Band minimum with Rashba spin–orbit coupling, in a rectangular lattice with plane group pg

A spin-½ particle in the infinite plane has H = p² + 0.5 p₁σy − 0.5 p₂σx + V, where p₁ and p₂ are the components of −i∇ along ∇x and across it (on the side of ∇y), and

V = 0.6 C₁ + C₂ − 0.6 C₃
C₁ = cos x
C₂ = sin x cos y
C₃ = sin 2y

The coordinates are the phases bᵢ·r of the cell's reciprocal basis, so ∇² = ∂x² + 0.75∂y², with energies in units of ħ²b₁²/2m. Reciprocal vectors G = (h, j) have integer entries, and |G|² = h² + 0.75j². Bound its least energy E₁ over all Bloch vectors.

Bounds are rounded outwards (lower ones down, upper ones up), and squared distances are rounded up. Percentages come from the printed numbers.

Term by term V ≥ −(0.6×1 + 1×1 + 0.6×1) = −2.2, and subdividing the cell proves V ≥ v = −1.58. First bound E₀, the least energy of p² + V, whose eigenfunction is positive and so fully symmetric.

function | t = p² | mean square
f₁ = 1 | 0 | 1
f₂ = cos x | 1 | 1/2
f₃ = sin x cos y | 1.75 | 1/4
f₄ = sin 2y | 3 | 1/2
f₅ = cos 2x | 4 | 1/2
f₆ = cos x sin 2y | 4 | 1/4
f₇ = sin 2x cos y | 4.75 | 1/4

C₁f₁ = f₂
C₂f₁ = f₃
C₃f₁ = f₄
Vf₁ = 0.6 f₂ + f₃ − 0.6 f₄
C₁f₂ = (1/2) f₁ + (1/2) f₅
C₂f₂ = (1/2) f₇
C₃f₂ = f₆
Vf₂ = 0.3 f₁ + 0.3 f₅ − 0.6 f₆ + 0.5 f₇

Orthogonal to f₁ and f₂, p² + V ≥ t + v ≥ 1.75 − 1.58 = 0.17. So E = −0.56 is a lower bound if the Schur complement of p² + V − E on f₁ and f₂ is nonnegative. Each other function lowers that by at most the product of its couplings over t + v − E, which leaves [[a, b], [b, c]], with
a = 0.56 − 0.25/0.73 − 0.18/1.98 ≥ 0.1266
c = 0.78 − 0.135/2.98 − 0.0625/3.73 ≥ 0.7179
b = 0.3
As a > 0 and ac ≥ b², E₀ ≥ −0.56. From above, f₁ + u f₂ has energy (0.6 u + 0.5 u²)/(1 + 0.5 u²), and u = −0.52 gives E₀ ≤ −0.155. More functions give −0.33721 ≤ E₀ ≤ −0.33720.

Without V the least energy is min [p² − 0.5 |p|] = −0.0625, so E₁ ≥ −1.6425. Multiplying the minimizing spinor plane wave by that eigenfunction gives E₁ ≤ E₀ − 0.0625 ≤ −0.3997. Completing squares, H = (p₁ + 0.25σy)² + (p₂ − 0.25σx)² − 0.125 + V. A gauge field, even a matrix one, can't bring the kinetic energy below that of the spinor's modulus, so this diamagnetic inequality gives E₁ ≥ E₀ − 0.125 ≥ −0.4623. Or give a share s of p² to the spin terms and the rest to V, and add the two parts' least energies. These rows include the best of s = 0.1, 0.2, …, 0.9:

s | spin part ≥ | lattice part ≥ | E₁ ≥
0.2 | −0.3125 | −0.4008 | −0.7133
0.4 | −0.1563 | −0.4909 | −0.6472
0.6 | −0.1042 | −0.6278 | −0.7320

V's symmetries, with the spin turned to match, and time reversal leave 1/4 of the zone, a quadrilateral with corners Γ = (0, 0), Y = (0, 1/2), X = (1/2, 0) and S = (1/2, 1/2). Keep 142 spinor waves, and use H ≥ p² − 0.5 |p| − 1.58 on the rest, with |p| ≥ |G| − max |k|, in a Schur complement at energy 0.5, to get a lower matrix. Cut the domain into cells, and let μ be the lower matrix's least eigenvalue at k, which is at most the lowest band there. For any point c, μ − |k − c|² is concave in k, so its least value at the corners bounds the whole cell. With rounded entries, eight triangles give E₁ ≥ −0.4461:

corners | μ there | c | squared distance to c | least difference
Γ, (0, 1/4), (1/4, 1/4) | −0.3848, −0.4299, −0.4262 | (0.12, 0.25) | 0.0613, 0.0144, 0.0169 | −0.4461
Γ, (1/4, 0), (1/4, 1/4) | −0.3848, −0.4117, −0.4262 | (0.18, 0.16) | 0.0516, 0.0241, 0.0110 | −0.4372
(0, 1/4), Y, (1/8, 3/8) | −0.4299, −0.4016, −0.4229 | (0.04, 0.3) | 0.0035, 0.0316, 0.0115 | −0.4344
(0, 1/4), (1/8, 3/8), (1/4, 1/4) | −0.4299, −0.4229, −0.4262 | (0.12, 0.25) | 0.0144, 0.0118, 0.0169 | −0.4443
(1/4, 0), X, (1/4, 1/4) | −0.4117, −0.3875, −0.4262 | (0.33, 0.16) | 0.0256, 0.0481, 0.0125 | −0.4387
(1/4, 1/4), Y, (1/4, 1/2) | −0.4262, −0.4016, −0.3907 | (0.15, 0.35) | 0.0175, 0.0394, 0.0269 | −0.4437
(1/4, 1/4), (1/4, 1/2), S | −0.4262, −0.3907, −0.3759 | (0.32, 0.32) | 0.0086, 0.0292, 0.0567 | −0.4348
(1/4, 1/4), X, S | −0.4262, −0.3875, −0.3759 | (0.38, 0.23) | 0.0172, 0.0541, 0.0691 | −0.4450

Ritz's value at about (0, 0.279), found by the bisection below, gives E₁ ≤ −0.430371. The slack is the distance to the best upper bound, as a share of E₀ − E₁ ≈ 0.0932. Now bisect the worst cell repeatedly, each half keeping its parent's bound if that is better. Here the corner values and distances aren't rounded.

method | E₁ ≥ | slack | time
diamagnetic | −0.4623 | 34% | –
sharing, s = 0.4 | −0.6472 | 233% | –
two triangles | −0.4908 | 65% | 27 ms
eight triangles | −0.4438 | 14% | 0.2 s
30 triangles | −0.4319 | 1.6% | 0.8 s
120 triangles | −0.430376 | 0.0054% | 3.2 s

So −0.430376 ≤ E₁ ≤ −0.430371. At Γ the band is at least −0.3848, so the minimum isn't there. The spin terms gain between 1.49 and 1.50 times what they do without V. At other couplings:

spin–orbit terms times | E₀ − E₁ | without V | a near-best k
0.5 | [0.0234, 0.0235] | 0.0156 | (0, 0.14)
1 | [0.0931, 0.0932] | 0.0625 | (0, 0.28)
1.5 | [0.2134, 0.2135] | 0.1406 | (0.50, 0.31)